Two-sided Dirac bounds for a muon bound to a uniformly charged Au nucleus

In the continuum in three dimensions (ħ = c = 1, unit mass), the radial Dirac equations are G′ + κG/r = (1 + E − V)F and F′ − κF/r = (1 − E + V)G, with V = −0.577(3 − r²/14.44)/7.6 for r < 3.8 and −0.577/r beyond. This models a fixed nucleus with Z = 79, with rounded parameters and no other forces, and mc² is taken as 105.7 MeV. Bound the lowest level above −1 for κ = −1 (1s1/2), κ = −2 (2p3/2) and κ = 1 (2p1/2). Errors are relative to the binding energy 1 − E.

Bounds are rounded outwards (lower ones down, upper ones up). Errors come from the printed numbers.

Eliminating F shows that Q = ∫[(G′ + κG/r)²/(1 + E − V) + (1 − E + V)G²] dr vanishes on an eigenfunction. Its denominator is positive for E > −1, as V ≤ 0. Completing the square with any guess y(r) for −F/G gives Q ≥ ∫(1 + y²)(L − E)G² dr, where L = V + (1 − y² + y′ − 2κy/r)/(1 + y²). So E ≥ inf L. Since Q falls as E rises, any G with Q < 0 at a trial energy under 1 puts a level below it (Talman's minimax). Averages are taken in G². From a simple start, and with coefficients from convex optimization, each step adds the term that does best and can be rounded and proved in interval arithmetic, with near ties going to the shorter formula. A few of the others, picked by rank, are compared with it, using unrounded and uncertified optima. The tables give L at a few radii, the lower bound's error, and the time to round and prove it. Errors are measured from the middle of a validated node count's interval.

Take κ = −1 (1s1/2). As V ≥ −0.577/r, E ≥ √(1 − 0.577²) ≥ 0.8167 (95%).
1. With y = 0.16, L = V + (0.9744 + 0.32/r)/1.0256 ≥ 0.8734, tightest at r ≈ 3.1.
2. Adding r e^(−r) removes 83% of the error. That gain would be 93% as large with r/(100 + r²) and 24% with e^(−r). With y = 0.19 − 0.336r e^(−r), y′ + 2y/r = 0.38/r + 0.336(r − 3)e^(−r) and L ≥ 0.9005, tightest at r ≈ 0.99 and 3.7.
3. Adding r/(100 + r²) removes 42% of the error. That gain would be 96% as large with r e^(−0.1r) and 29% with r/√(0.25 + r²). With y = 0.1 − 0.173r e^(−r) + 2.02r/(100 + r²), y′ + 2y/r = 0.2/r + 0.173(r − 3)e^(−r) + 2.02(300 + r²)/(100 + r²)² and L ≥ 0.9028, tightest at r ≈ 1.0, 3.3 and 8.7.
A node count gives 0.9060091 < E < 0.9060092.
step | L(0.9) | L(2.3) | L(4.2) | L(6.8) | L(10) | error | time
1 | 1.0733 | 0.8858 | 0.8870 | 0.9111 | 0.9236 | 35% | 20 ms
2 | 0.9023 | 0.9149 | 0.9010 | 0.9026 | 0.9095 | 5.9% | 0.1 s
3 | 0.9044 | 0.9076 | 0.9066 | 0.9042 | 0.9034 | 3.4% | 0.2 s
G = r e^(−0.3r) has ⟨V⟩ ≈ −0.134601 and ⟨0.3²/(1.9095 − V)⟩ ≈ 0.044059, whose sum is below −0.0905, so E ≤ 0.9095 (3.7%). G = r e^(−0.439√(r² + 16)) has ⟨V⟩ ≈ −0.14153442 and ⟨(0.439r/√(16 + r²))²/(1.906039 − V)⟩ ≈ 0.04757321, whose sum is below −0.093961, so E ≤ 0.906039 (0.032%). The Schrödinger equation gives about 0.906593, rest mass included, which these bounds exclude even without the node count.

Take κ = −2 (2p3/2). As V ≥ −0.577/r, E ≥ √(1 − (0.577/2)²) ≥ 0.9574 (4.8%).
1. With y = 0.1474, L = V + (0.97827324 + 0.5896/r)/1.02172676 ≥ 0.9574, tightest at r = ∞.
2. Adding r e^(−r) removes 61% of the error. That gain would be 16% as large with e^(−r). With y = 0.1411 − 0.24r e^(−r), y′ + 4y/r = 0.5644/r + 0.24(r − 5)e^(−r) and L ≥ 0.95858, tightest at r ≈ 3.5 and 8.5.
A node count gives 0.9593375 < E < 0.9593376.
step | L(2) | L(5.1) | L(8.3) | L(13) | L(20) | error | time
1 | 1.0393 | 0.9575 | 0.9575 | 0.9575 | 0.9575 | 4.8% | 20 ms
2 | 0.96543 | 0.96064 | 0.95858 | 0.95915 | 0.95978 | 1.9% | 0.1 s
G = r² e^(−0.27r) has ⟨V⟩ ≈ −0.0763054 and ⟨0.27²/(1.95952 − V)⟩ ≈ 0.0358204, whose sum is below −0.04048, so E ≤ 0.95952 (0.45%). G = r² e^(−0.288√(r² + 4)) has ⟨V⟩ ≈ −0.07818351 and ⟨(0.288r/√(4 + r²))²/(1.959358 − V)⟩ ≈ 0.03754056, whose sum is below −0.040642, so E ≤ 0.959358 (0.050%).

Take κ = 1 (2p1/2).
1. With y = −1.374/r + 0.14, y′ − 2y/r = 4.122/r² − 0.28/r and L ≥ 0.9552, tightest at r ≈ 7.5.
2. Adding r/√(4 + r²) removes 58% of the error. That gain would be 96% as large with r e^(−r). With y = −1.3/r − 0.17 + 0.3044r/√(4 + r²), y′ − 2y/r = 3.9/r² + 0.34/r − 0.6088(2 + r²)/(4 + r²)^(3/2) and L ≥ 0.9567, tightest at r ≈ 3.6 and 9.4.
3. Adding r/(25 + r²) removes 42% of the error. That gain would be 91% as large with r e^(−0.2r). With y = −0.75/r − 0.993 + 25r/(22√(4 + r²)) − 0.594r/(25 + r²), y′ − 2y/r = 2.25/r² + 1.986/r − 25(2 + r²)/(11(4 + r²)^(3/2)) + 0.594(25 + 3r²)/(25 + r²)² and L ≥ 0.95716, tightest at r ≈ 3.7 and 15.
A node count gives 0.9577877 < E < 0.9577878.
step | L(2) | L(4.7) | L(8) | L(12) | L(20) | error | time
1 | 1.0181 | 0.9560 | 0.9552 | 0.9559 | 0.9574 | 6.1% | 0.1 s
2 | 0.9779 | 0.9584 | 0.9569 | 0.9570 | 0.9586 | 2.6% | 0.2 s
3 | 0.97320 | 0.95776 | 0.95717 | 0.95717 | 0.95722 | 1.5% | 0.4 s
G = r² e^(−0.28r) has ⟨V⟩ ≈ −0.0789471 and ⟨(3/r − 0.28)²/(1.958 − V)⟩ ≈ 0.0369426, whose sum is below −0.042, so E ≤ 0.958 (0.50%). G = r^2.22 e^(−0.317r) has ⟨V⟩ ≈ −0.08078926 and ⟨(3.22/r − 0.317)²/(1.957829 − V)⟩ ≈ 0.03861725, whose sum is below −0.042171, so E ≤ 0.957829 (0.098%).

Without the node counts, the best bounds above put E(−2) − E(−1) between 5.55 and 5.98 MeV, and E(1) − E(−2) between −0.24 and −0.07 MeV, which fixes the sign of this spin–orbit splitting.